Ground-state bootstrap of a loop of three Josephson junctions

Superconducting islands 1 and 2 and the ground, 0, are joined by the junctions 1–0 (area 2), 1–2 (flux phase π) and 2–0. A junction of the default area, 1, has capacitance C and Josephson energy 10, in units of e²/2C. A further capacitance 0.5C joins each of 1–0 and 2–0. H = 4nᵀc⁻¹n + V, where c is the capacitance matrix in units of C, nⱼ = −i ∂/∂φⱼ counts Cooper pairs, with no cut-off, and
  V = −20 cos φ₁ − 10 cos φ₂ + 10 cos(φ₁ − φ₂).
Bound the ground energy E₀ on both sides.

Bounds, including derived ones, are rounded outwards (lower ones down, upper ones up). Gaps and growth factors come from the printed numbers.

Here c = [3.5, −1; −1, 2.5], so the charging energy is (40n₁² + 32n₁n₂ + 56n₂²)/31. The ground state is invariant under (φ₁, φ₂) → (−φ₁, −φ₂). For an angle θ, write i[H, θ] = 2κm with [θ, m] = i, and V′ = i[m, V]. The stationarity of m sin tθ is the recursion 2κt⟨m cos tθ m⟩ = ⟨V′ sin tθ⟩ − ½κt³⟨cos tθ⟩. For instance, at t = 1:
  θ = φ₁: κ = 40/31, m = n₁ + 0.4n₂, V′ = 20 sin φ₁ + 4 sin φ₂ − 6 sin(φ₁ − φ₂)
    ⟨m cos θ m⟩ = (310 − 20⟨cos φ₁⟩ − 93⟨cos φ₂⟩ − 310⟨cos 2φ₁⟩ − 62⟨cos(φ₁ + φ₂)⟩ + 62⟨cos(φ₁ − φ₂)⟩ + 93⟨cos(2φ₁ − φ₂)⟩)/80
  θ = φ₁ − φ₂: κ = 64/31, m = 0.375n₁ − 0.625n₂, V′ = 7.5 sin φ₁ − 6.25 sin φ₂ − 10 sin(φ₁ − φ₂)
    ⟨m cos θ m⟩ = (−1240 + 775⟨cos φ₁⟩ + 930⟨cos φ₂⟩ − 256⟨cos(φ₁ − φ₂)⟩ − 930⟨cos(2φ₁ − φ₂)⟩ − 775⟨cos(φ₁ − 2φ₂)⟩ + 1240⟨cos(2φ₁ − 2φ₂)⟩)/1024
  θ = φ₂: κ = 56/31, m = (2n₁ + 7n₂)/7, V′ = (40 sin φ₁ + 70 sin φ₂ + 50 sin(φ₁ − φ₂))/7
    ⟨m cos θ m⟩ = (1085 − 775⟨cos φ₁⟩ − 196⟨cos φ₂⟩ − 620⟨cos(φ₁ + φ₂)⟩ + 620⟨cos(φ₁ − φ₂)⟩ − 1085⟨cos 2φ₂⟩ + 775⟨cos(φ₁ − 2φ₂)⟩)/784

For a real periodic F, H is the local energy ε = (H exp F)/exp F plus a positive form in the operators ∂ⱼ − ∂ⱼF. Take
  F = 2.7 cos φ₁ + 1.2 cos φ₂ − 1.2 cos(φ₁ − φ₂)
  ∂₁F = −2.7 sin φ₁ + 1.2 sin(φ₁ − φ₂)
  ∂₂F = −1.2 sin φ₂ − 1.2 sin(φ₁ − φ₂)
  ε = (−5805 − 11360 cos φ₁ − 4126 cos φ₂ + 3645 cos 2φ₁ + 1296 cos(φ₁ + φ₂) + 4534 cos(φ₁ − φ₂) + 1008 cos 2φ₂ − 1944 cos(2φ₁ − φ₂) − 1440 cos(φ₁ − 2φ₂) + 1152 cos(2φ₁ − 2φ₂))/775
A sum of squares proves ε ≥ −18.58, so E₀ ≥ −18.58. With more harmonics,
  F = 2.97 cos φ₁ + 1.18 cos φ₂ − 0.15 cos 2φ₁ − 1.18 cos(φ₁ − φ₂) + 0.05 cos(2φ₁ − φ₂) − 0.08 cos(φ₁ − 2φ₂)
  ε = (−656480 − 1011680 cos φ₁ − 421668 cos φ₂ + 377505 cos 2φ₁ + 120064 cos(φ₁ + φ₂) + 444912 cos(φ₁ − φ₂) + 102220 cos 2φ₂ − 89100 cos 3φ₁ − 14160 cos(2φ₁ + φ₂) − 177116 cos(2φ₁ − φ₂) − 480 cos(φ₁ + 2φ₂) − 179240 cos(φ₁ − 2φ₂) + 4500 cos 4φ₁ + 45000 cos(3φ₁ − φ₂) + 110180 cos(2φ₁ − 2φ₂) − 22656 cos(φ₁ − 3φ₂) − 2400 cos(4φ₁ − φ₂) − 12500 cos(3φ₁ − 2φ₂) + 24544 cos(2φ₁ − 3φ₂) + 475 cos(4φ₁ − 2φ₂) − 1120 cos(3φ₁ − 3φ₂) + 1600 cos(2φ₁ − 4φ₂))/77500
Now ε ≥ −18.18, so E₀ ≥ −18.18.

At level L, an operator O combines products of up to L of V's exponentials, and of up to L − 1 with one nⱼ. Every state has ⟨O†O⟩ ≥ 0, and the ground state is stationary and has ⟨O†[H, O]⟩ ≥ 0 too. The least and greatest ⟨H⟩ that they allow bound E₀, by exactly checked semidefinite duals. The gap is from the lower bound to the best trial energy, relative to the zero-point energy, E₀ − min V ≈ 4.76.

L | operators | lower, from ⟨O†O⟩ alone | lower | upper | gap | seconds
1 | 9 | −18.78 | −18.38 | none | 0.13 | 0.08
2 | 33 | −17.789 | −17.7446 | −16.84 | 0.0010 | 0.3
3 | 75 | −17.7427 | −17.739771 | −17.37 | 1.3×10⁻⁵ | 4

Trial states give E₀ ≤ −17.20 (a product state) and E₀ ≤ −17.739709 (all |nⱼ| ≤ 15). The bootstrap's upper bound can't pass about −17.49, the ground energy with n shifted by (0.5, 0.5), whose commutators are the same. With constraints left out at level 2:

restriction | lower | distance from the best trial energy grows by
no exponential multiplies an nⱼ | −17.806 | ×14
⟨O†[H, O]⟩ ≥ 0 only at level 1, stationarity kept | −17.783 | ×8.9
no product of two exponentials | −17.818 | ×16
no new operator uses φ₁ | −17.782 | ×8.6
no new operator uses φ₁ − φ₂ | −17.793 | ×11

The constraints bound other means too. The last two columns are uncertified.

mean of | certified at level 2, with ⟨H⟩ ≤ the trial energy | an optimum of ⟨O†O⟩ ≥ 0 at level 1 | product state
cos φ₁ | [0.8367, 0.8421] | 0.81 | 0.84
cos(φ₁ − φ₂) | [−0.131, −0.059] | −0.19 | 0.040
cos φ₂ | [0.161, 0.234] | 0.24 | 0.32
n₁² | [1.228, 1.281] | 1.09 | 1.26
n₁n₂ | [−0.094, −0.037] | −0.10 | 0 within 10⁻⁴
n₂² | [0.207, 0.254] | 0.24 | 0.43

O = 0.6 sin φ₁ − sin φ₂ + 0.7 sin(φ₁ − φ₂) has zero mean, ⟨O[H, O]⟩ ≤ 1.973 and ⟨O²⟩ ≥ 2.176, so E₁ − E₀ ≤ 0.907 (diagonalization gives 0.805). With a flux phase of 0 on junction 1–2 instead, level 2 and a trial state put E₀ in [−32.19163, −32.19076], lower by at least 14.4. With a flux phase of π/2 on junction 1–2 instead, level 2 and a trial state put E₀ in [−27.96937, −27.96875], lower by at least 10.2. The harmonic approximation min V + ½Σω, with min V ≈ −22.5 and ω ≈ 3.99, 6.97, gives −17.02, which is provably too high.